Consistent marginals for a spin-½ chain with XIX, XZ, ZX and ZZ terms

Each site n ∈ ℤ has a spin ½, with Pauli matrices Xₙ, Yₙ, Zₙ, and

H = Σₙ [−XₙXₙ₊₂ − XₙZₙ₊₁ − ZₙXₙ₊₁ + 0.5 ZₙZₙ₊₁].

Bound the ground-state energy per site, e, by requiring a cluster's density matrix to look translation invariant.

Gaps and percentages come from the printed, rounded numbers, unless stated otherwise.

On sites 1…5, sharing each term equally among its copies gives

K = −(1/3) (X₁X₃ + X₂X₄ + X₃X₅) − (1/4) (X₁Z₂ + X₂Z₃ + X₃Z₄ + X₄Z₅ + Z₁X₂ + Z₂X₃ + Z₃X₄ + Z₄X₅) + (1/8) (Z₁Z₂ + Z₂Z₃ + Z₃Z₄ + Z₄Z₅),

whose translates add up to H. The lowest of the 32 levels of K is −1.9818. So e ≥ −1.9818 (bounds are verified and rounded outwards). Averaged over translations, the true state has the same reduced density matrix (marginal) on sites 1…4 and on 2…5, and minimizing ⟨K⟩ under that condition raises the bound to −1.9287. To see what matters, each row below requires one more operator to have the same mean on all its copies in the cluster. Each was picked for its gain and simplicity, from up to 13 tried at that step.

operator | copies' means in the previous optimal density matrix | e ≥ | part of the full gain so far | lost if only this row is dropped (from unrounded values)
XₙZₙ₊₁ | 0.81, 0.40, 0.75, 0.49 | −1.9500 | 60% | 6%
YₙYₙ₊₁ | 0.25, 0.28, 0.17, 0.37 | −1.9376 | 83% | 6%
ZₙXₙ₊₁Yₙ₊₂Yₙ₊₃ | 0.216, 0.293 | −1.9359 | 86% | 9%
YₙZₙ₊₁Yₙ₊₂Zₙ₊₃ | −0.194, −0.119 | −1.9344 | 89% | 8%
XₙXₙ₊₁ | −0.178, −0.139, −0.125, −0.171 | −1.9313 | 95% | 8%
ZₙXₙ₊₁ | 0.604, 0.616, 0.608, 0.601 | −1.9297 | 98% | 3%

The multipliers of these conditions add terms that cancel between translates. Rounded, they give the certificate

K′ = −0.35 X₁X₃ − 0.3 X₂X₄ − 0.35 X₃X₅ − 0.5 X₁Z₂ − 0.35 X₂Z₃ + 0.05 X₃Z₄ − 0.2 X₄Z₅ − 0.35 Z₁X₂ − 0.3 Z₃X₄ − 0.35 Z₄X₅ + 0.1 Z₁Z₂ + 0.15 Z₂Z₃ + 0.15 Z₃Z₄ + 0.1 Z₄Z₅ + 0.3 Y₁Y₂ − 0.2 Y₂Y₃ − 0.2 Y₃Y₄ + 0.1 Y₄Y₅ − 0.1 Z₁X₂Y₃Y₄ + 0.1 Z₂X₃Y₄Y₅ − 0.1 Y₁Z₂Y₃Z₄ + 0.1 Y₂Z₃Y₄Z₅ − 0.15 X₁X₂ + 0.15 X₂X₃ + 0.1 X₃X₄ − 0.1 X₄X₅.

The lowest of the 32 levels of K′ is −1.9326. So e ≥ −1.9326. The last row's −1.9297 uses the multipliers before rounding, and the full −1.9287 uses all the conditions, in separate certificates.

Matrix-product states of bond dimension χ give e ≤ −1.859 (χ = 2), −1.869 (χ = 4) and −1.870 (χ = 8 to 32). The best product state found has −1.7808, so the correlation energy is about 0.0892. The table's three lower bounds impose no condition, equal means for the terms of H, and equal marginals. The gap from the third to −1.870 is given relative to the correlation energy.

cluster | states | no condition | terms of H | marginals | gap | time
1, 2, 3 | 8 | −2.214 | −2.056 | −2.056 | 209% | 0.02 s
1…4 | 16 | −2.079 | −2.056 | −2.056 | 209% | 0.02 s
1…5 | 32 | −1.9818 | −1.934 | −1.9287 | 66% | 0.03 s
1…6 | 64 | −1.972 | −1.931 | −1.9287 | 66% | 0.1 s
1…7 | 128 | −1.934 | −1.898 | −1.893 | 26% | 2 s

Hence −1.893 ≤ e ≤ −1.870. The lower bound comes from the marginals on sites 1…7, by a separate certificate that is not printed. On sites 1…7, operators outside H close 18% of the gap left at −1.898.

uncertified mean | optimum on 5 spins | on 7 | trial state
XₙXₙ₊₂ | 0.593 | 0.575 | 0.563
XₙZₙ₊₁ | 0.609 | 0.594 | 0.579
ZₙXₙ₊₁ | 0.609 | 0.594 | 0.579
ZₙZₙ₊₁ | −0.236 | −0.258 | −0.299
YₙYₙ₊₁ | 0.249 | 0.220 | 0.181
ZₙXₙ₊₁Yₙ₊₂Yₙ₊₃ | 0.244 | 0.188 | 0.132
YₙZₙ₊₁Yₙ₊₂Zₙ₊₃ | −0.155 | −0.102 | −0.059
XₙXₙ₊₁ | −0.126 | −0.218 | −0.368

The optimum has entropy 1.00 bits on sites 1…5 but 1.32 on 1…4, a drop that no translation-invariant state can have. On 1…7 the drop is 0.30 bits.

With coefficient g on O = ZₙZₙ₊₁, equal marginals within sites 1…6 and freshly optimized trial states with χ ≤ 16 give:

g | e ≥ | e ≤ | product state | gap | ⟨O⟩ at the optimum | in the trial state
0.25 | −1.884 | −1.807 | −1.693 | 68% | −0.121 | −0.202
0.5 | −1.9287 | −1.870 | −1.7808 | 66% | −0.236 | −0.299
0.75 | −2.001 | −1.955 | −1.883 | 64% | −0.340 | −0.386
1 | −2.098 | −2.062 | −2.000 | 58% | −0.432 | −0.466
1.5 | −2.354 | −2.331 | −2.281 | 46% | −0.586 | −0.605